Second-order bounds on the dipole moment μ_x of epichlorohydrin

Epichlorohydrin, C₃H₅ClO, has the SMILES ClCC1CO1, whose order numbers its heavy atoms. The conformer taken has these (x, y, z) in Å: Cl1 (−0.13, 0.34, −2.43), C2 (0.23, −0.67, −1.00), C3 (−0.51, −0.12, 0.19), C4 (0.13, 0.82, 1.11), O5 (−0.02, −0.56, 1.46), H on C2 (1.31, −0.66, −0.83), H on C2 (−0.08, −1.69, −1.22), H on C3 (−1.60, −0.11, 0.10), H on C4 (−0.48, 1.52, 1.69), H on C4 (1.16, 1.14, 0.93). Ĥ is the Coulomb Hamiltonian of 8 electrons (40 more are frozen) in 8 orbitals: 21a² 22a² 23a² 24a² of Hartree–Fock (RHF) in cc-pVDZ, and the span of their 4 most occupied MP2 natural virtuals. Its rounded integrals define a finite-basis problem, not the continuum one. Energies are in Eh, with totals counted from E(RHF) = −650.843 Eh. The Fock levels are 21a −0.467 (58% on O5), 22a −0.457, 23a −0.440 (76% on Cl1), 24a −0.437 (62% on Cl1), 25a 0.475 (48% on C3), 26a 0.930, 27a 0.972 and 28a 0.983. Percentages are uncertified weights of orbitals on atoms and, below, of vectors in excitations i → a of the RHF determinant (only the largest are listed).

ψ is the lowest of 1764 ¹A states (in C₁), and A is the dipole moment μ_x, Σqx over all charges q, about the centre of nuclear charge (in D). Operators are projected on these states. Enclose ⟨A⟩ in ψ with a width quadratic in the error of the trial states φ: Ritz vectors in the Hartree–Fock determinant's Krylov spaces. A sharp floor under the second level may be used. Bounds are rounded outwards. Widths are taken from the printed bounds; other table entries, intermediate steps and diagnostics use unrounded values.

As exceptions, shares of the width and ratios quoted in the text come from the printed numbers. The bound s on the sine of φ's angle to ψ is rounded up.

The one-electron matrix of A has the rounded eigenvalues −1.58, −1.4, −0.67, −0.17, 0.19, 1.68, 1.89, 2.01, and the frozen electrons add −0.75. Filling the unrounded ones from either end with 4 pairs gives A₋ = −8.5 ≤ A ≤ A₊ = 10.8. The second ¹A level (65% 21a → 25a), rounded down, is β = 0.545. A verified Cholesky factorization of Ĥ − β plus a rank-one term proves that only ψ lies below it (this step needs the whole matrix, and is not timed below). Let E and a be the means in φ, r = (Ĥ − E)φ, σ = ‖r‖ and f = (A − a)φ. By Temple and Eckart, the sine of φ's angle to ψ is at most s = σ/√(σ² + (β − E)²).

For x ⊥ φ, subtracting [Ĥ, |x⟩⟨φ| − |φ⟩⟨x|] from A leaves ⟨A⟩ unchanged since ψ is an eigenstate (the hypervirial theorem). In φ, the mean becomes a′ = a − 2⟨r, x⟩ and the spread ρ = ‖f − Kx‖, where K is Ĥ − E projected off φ. Splitting ψ along and across φ then puts ⟨A⟩ between a′ ∓ 2sρ + s²(A∓ − a′ ∓ 2σ‖x‖), and solving Kx ≈ f removes the term linear in s.

Krylov 4 has E = −0.0357 and σ = 0.01171, so s = 0.01171/√(0.01171² + 0.5807²) ≈ 0.0202. It has a = 0.13549, ‖f‖ = 3.398 and ⟨r, f⟩ = −0.00286. On f, K has mean 1.0965 and root mean square 1.1126, so the best multiple is x = (1.0965/1.1126²) f = 0.886 f, with ρ = 3.398×√(1 − (1.0965/1.1126)²) ≈ 0.576. With x minimizing ρ among m vectors f, Kf, …:
m | ms | ρ | ‖x‖ | a′ | 2sρ | lower | upper
0 | – | 3.40 | 0 | 0.13549 | 0.137 | −0.01 | 0.28
1 | 12 | 0.576 | 3.01 | 0.14056 | 0.0232 | 0.113 | 0.169
2 | 36 | 0.272 | 3.22 | 0.14311 | 0.0110 | 0.128 | 0.159
4 | 71 | 0.0494 | 3.32 | 0.14392 | 0.00199 | 0.138 | 0.151
8 | 100 | 0.00306 | 3.33 | 0.14399 | 0.000123 | 0.1403 | 0.1485
16 | 140 | 5.55×10⁻⁵ | 3.33 | 0.14399 | 2.24×10⁻⁶ | 0.1404 | 0.1484

At m = 8 the bounds are 0.14399 − 0.000123 − 0.000406×(8.64 + 0.078) and 0.14399 + 0.000123 + 0.000406×(10.66 + 0.078). The two terms in ρ are then 3.0% of the width, against 94% at m = 0. The last x is 29% 22a → 25a, 25% 23a → 27a and 17% 24a → 28a, and its largest contributions to a′ − a are 0.0061 (22a → 25a) and 0.00081 (24a → 25a).

Diagonalization gives 0.143992, from which these errors are counted. Each row uses the first m within 15% of its best width, and the last column divides its width by 0.0247, the distance from RHF's 0.1193 to the uncertified true 0.1440 (A₋ or A₊ marks a bound no better than that):
φ | dimension | σ | s | error of a | of the last a′ | width at m = 0 | m used | lower | upper | relative width
RHF | 1 | 0.272 | 0.447 | −0.025 | −0.0087 | 11 | 4 | −2.2 | 2.8 | 200
Krylov 2 | 2 | 0.0605 | 0.104 | −0.017 | −0.00079 | 1.7 | 4 | 0.03 | 0.28 | 10
Krylov 4 | 4 | 0.0117 | 0.0202 | −0.0085 | −3.0×10⁻⁷ | 0.29 | 8 | 0.1403 | 0.1485 | 0.33
Krylov 6 | 6 | 0.00233 | 0.00401 | −0.0049 | −2.8×10⁻⁶ | 0.056 | 8 | 0.14383 | 0.14419 | 0.015
Krylov 8 | 8 | 0.00113 | 0.00195 | −0.0020 | −5.7×10⁻⁷ | 0.028 | 16 | 0.143958 | 0.144032 | 0.0030

From Krylov 2 to Krylov 8, s falls 53-fold, the plain width 61-fold and the corrected one 3400-fold. The RHF value, 0.1193204, is first excluded by Krylov 4, and Krylov 8 proves that correlation in this space raises ⟨A⟩ by 0.024637 to 0.024712 D. ⟨A⟩ is positive, as Krylov 2 is the first to prove. Of the uncertified shift, 0.0247, changes of occupation (chiefly 22a −0.011, 23a −0.009, 24a −0.009, 25a +0.012 and 27a +0.009) supply 0.0110. The other 0.0137 is off-diagonal, A_pq times the density matrix, with its largest terms from 22a–25a (2×0.961×0.00540 ≈ 0.010) and 24a–25a (2×0.351×0.00250 ≈ 0.0018).

Changing Cl1–C2 from 1.79 Å (moving its two sides rigidly), with new orbitals, Krylov 8 gives:
Cl1–C2 | RHF | range | s | m | ρ | a′ | lower | upper
1.60 Å | 0.037 | [−7.9, 10.6] | 0.0021 | 16 | 4.4×10⁻⁵ | 0.063122 | 0.063087 | 0.063168
2.10 Å | 0.316 | [−8.6, 10.7] | 0.0036 | 16 | 0.00019 | 0.32589 | 0.32577 | 0.32603

So ⟨A⟩ rises at each step from 1.60 Å to 2.10 Å.